Boundary terms in a cluster bound for the Hubbard model with exchange on a branched chain with four sites per cell at n = 5/8

Spin-½ electrons move on an infinite one-dimensional lattice with sites A, B, C and D in each cell. Each cell's bonds, with the far end's cell offset in brackets, are of three types:
  α: A–B, A–D
  β: A–C
  γ: C–C(1)
Coordination numbers are 3 for A and C, and 1 for B and D.

  H = Σ_bonds [−t T_ij + J S_i·S_j] + Σ_sites U d_i,

with T_ij = Σ_σ (c†_iσ c_jσ + h.c.), n_i = n_i↑ + n_i↓, d_i = n_i↑ n_i↓ and S_i the spin at i. Here t = 1, J = 1 and U = 10. There are n = 5/8 electrons per site, or 5/2 per cell, and e is the ground-state energy per site.

Take the cluster A0 B0 C0 D0 A1 C1, with sites numbered 1 to 6 in that order. Sites are named by position, so B1 is site B of cell 1. Which equalities between the means of equivalent operators raise its lower bound on e most, starting from equal weights?

Bounds are rounded outwards (lower ones down, upper ones up). Gaps and percentages come from the printed numbers.

Averaging a ground state over the lattice's symmetries keeps its energy and gives equivalent terms equal means. The equivalent sites are B ~ D. So if a cluster operator h has the same total coefficient, for each type of term, as one cell of H − μ Σ n_i, then 4e − 2.5μ = ⟨h⟩, which is at least the lowest level λ of h over all sectors of particle number and Sᶻ. Each bound has its own best μ, and a cluster's means refer to a mixture of the lowest states of h with the right density. The cluster has the bonds α 12 14, β 13 56, γ 36. Equal weights give
  h = −(T_12 + T_14 + T_36) − 0.5(T_13 + T_56) + 5(d_1 + d_3 + d_5 + d_6) + 10(d_2 + d_4) + (S_1·S_2 + S_1·S_4 + S_3·S_6) + 0.5(S_1·S_3 + S_5·S_6) − μ[0.5(n_1 + n_3 + n_5 + n_6) + (n_2 + n_4)],
and e ≥ −1.0245 at μ ≈ −0.87. The largest sector has 400 states. Some of the means that should agree are (uncertified)
  d_1 0.062, d_5 0.003;
  T_13 0.377, T_56 0.960;
  S_1·S_3 −0.053, S_5·S_6 −0.185;
  n_1 0.832, n_5 0.480;
  n_3 0.740, n_6 0.787.

Upper bounds come from trial states. Uncorrelated sites, filled at random so as to minimize just the on-site terms, have energy 0. A Hartree–Fock state (local spins up to 0.47, a net spin of 0.06 per site, densities that differ by up to 0.50 on equivalent sites) gives e ≤ −0.5597. Matrix-product states of bond dimension 16, 40 and 100 give e ≤ −0.8012, −0.8200 and −0.8244. A gap is the distance from a lower bound to −0.8244, relative to the energy 0.8244 gained over the uncorrelated sites.

If operators F and G are equivalent in the lattice, a multiple of F − G may be added to h, and the best one forces ⟨F⟩ = ⟨G⟩. Below, operators are averaged over the permutations generated by (2 4). We write X_ij = Σ_σ (c†_iσ c_jσ + h.c.) n_i,−σ and S_ij = ½ c†_i σ c_j + h.c. (σ being the Pauli matrices). For the five types of operator whose means disagree most, among simple ones on up to three orbitals, imposing just the most violated relation gives
  T_35 − T_16, with mean 0.776: e ≥ −0.9701;
  n_1 T_35 − n_5 T_16, with mean 0.677: e ≥ −0.9734;
  n_6 T_35 − n_3 T_16, with mean 0.611: e ≥ −0.9802;
  T_56 − T_13, with mean 0.583: e ≥ −0.9906;
  n_1 T_56 − n_5 T_13, with mean 0.572: e ≥ −0.9965.
Each step below makes such trials and keeps the best, reoptimizing all coefficients. An arrow is a translation, and ~ another symmetry.
step | F | G | their sites | ⟨F⟩, ⟨G⟩ before | both after | lower bound | its rise as a share of the starting gap
1 | T_35 | T_16 | C0 A1 ~ A0 C1 | 0.862, 0.086 | 0.301 | −0.9701 | 27%
2 | n_1 n_3 n_6 | n_3 n_5 n_6 | A0 C0 C1 ~ C0 A1 C1 | 0.536, 0.019 | 0.179 | −0.9646 | 2.7%
3 | S_1·S_36 | S_5·S_36 | A0 C0 C1 ~ A1 C0 C1 | −0.095, −0.437 | −0.095 | −0.9446 | 10%
4 | X_13 | X_56 | A0 C0 → A1 C1 | 0.155, 0.059 | 0.118 | −0.9401 | 2.2%
5 | n_1 T_56 | n_5 T_13 | A0 A1 C1 ~ A1 A0 C0 | 0.447, 0.276 | 0.486 | −0.9366 | 1.7%
6 | X_51 | X_15 | A1 A0 ~ A0 A1 | −0.003, −0.063 | −0.028 | −0.9340 | 1.3%
7 | S_1·S_3 | S_5·S_6 | A0 C0 → A1 C1 | −0.093, −0.148 | −0.105 | −0.9316 | 1.2%
8 | d_1 T_36 | d_5 T_36 | A0 C0 C1 ~ A1 C0 C1 | 0.037, 0.004 | 0.013 | −0.9223 | 4.6%
9 | T_56 | T_13 | A1 C1 → A0 C0 | 0.674, 0.606 | 0.612 | −0.9213 | 0.5%

At step 8 the largest mismatch, 0.061 between T_56 and T_13, would have gained 0.0007, against 0.0093 for the one kept. Steps 1, 2, 3, 4, 5, 6 and 8 bring in operators that h did not contain. Rounded to three decimals, the final certificate, at μ = −0.36, adds to h
  0.214(T_35 − T_16) + 0.102(n_1 n_3 n_6 − n_3 n_5 n_6) + 0.219(S_1·S_36 − S_5·S_36) + 0.395(X_13 − X_56) + 0.153(n_1 T_56 − n_5 T_13) + 0.186(X_51 − X_15) + 0.352(S_1·S_3 − S_5·S_6) + 2.176(d_1 T_36 − d_5 T_36) + 0.107(T_56 − T_13).
With 0, 1, 2, … electrons the lowest levels are about 0.00, −1.47, −2.66, −2.785, −2.785, −2.785, −1.81, −0.12, 6.60, 14.69, 21.66, 32.13, 42.88. The proved minimum gives e ≥ [−2.7851 − 0.36 × 2.5]/4 ≥ −0.9213.

Optimizing the weights of H's terms imposes 6 relations and gives −0.9198. Whole families, with P_ij = c†_i↑ c†_i↓ c_j↓ c_j↑ + h.c., Y_ij = Σ_σ (c†_iσ c_jσ + h.c.)(n_i,−σ − n_j,−σ)² and R_kij = c†_k↑ c†_k↓ (c_i↓ c_j↑ + c_j↓ c_i↑) + h.c., add to that:
family | more relations | lower bound | share of that gap closed
+ S_k·S_ij | 6 | −0.9136 | 6.5%
+ n_k T_ij | 6 | −0.9150 | 5.0%
+ n_k S_i·S_j | 6 | −0.9154 | 4.6%
+ T_ij | 1 | −0.9154 | 4.6%
+ X_ij | 6 | −0.9160 | 4.0%
+ S_i·S_j | 1 | −0.9173 | 2.6%
+ R_kij | 6 | −0.9179 | 2.0%
+ d_k T_ij | 6 | −0.9181 | 1.8%
+ n_i d_j | 6 | −0.9187 | 1.2%
+ Y_ij | 2 | −0.9188 | 1.0%
+ n_k n_i n_j | 2 | −0.9189 | 0.9%
+ n_i n_j | 2 | −0.9189 | 0.9%
+ d_k S_i·S_j | 6 | −0.9194 | 0.4%
+ P_ij | 2 | −0.9195 | 0.3%
+ the families on up to two orbitals together | 22 | −0.9116 | 8.6%
+ the families on up to three orbitals together | 60 | −0.9112 | 9.0%
The first eight families' largest mismatches at the optimized weights are S_6·S_13 −0.165 against S_3·S_56 −0.271; n_6 T_35 0.323 against n_3 T_16 0.148; n_5 S_3·S_6 −0.138 against n_1 S_3·S_6 −0.184; T_35 0.495 against T_16 0.319; X_63 0.315 against X_36 0.294; S_1·S_6 0.008 against S_3·S_5 −0.050; R_536 0.062 against R_136 0.037; d_6 T_35 −0.004 against d_3 T_16 −0.012.
The family d_i d_j, with two relations, gains next to nothing alone and has no row. The last row took 2 s from a warm start, and the nine chosen relations reach 91% of its gain over their starting point.

The gap 0.0868 of the best bound splits among the terms of H by the difference of their uncertified means:
term | coefficient per site | mean in the bound | in the best trial state | part of the gap
d_i on A | 2.5 | 0.0188 | 0.0217 | 0.0073
d_i on B and D | 5 | 0.0030 | 0.0038 | 0.0040
d_i on C | 2.5 | 0.0298 | 0.0124 | −0.0435
T_ij on α bonds | −0.5 | 0.8445 | 0.9116 | −0.0336
S_i·S_j on α bonds | 0.5 | −0.1642 | −0.2128 | −0.0243
T_ij on β bonds | −0.25 | 0.6409 | 0.5502 | 0.0227
S_i·S_j on β bonds | 0.25 | −0.1210 | −0.0922 | 0.0072
T_ij on γ bonds | −0.25 | 1.0680 | 0.6932 | 0.0937
S_i·S_j on γ bonds | 0.25 | −0.3429 | −0.1293 | 0.0534
These approximate parts add up to 0.0869.

Result: −0.9112 ≤ e ≤ −0.8244, a gap of 11%. The lower bound comes from adding the families on up to three orbitals together, by a separate certificate that is not shown. The best mean-field energy found, −0.5597, is too high by 0.2647 to 0.3515.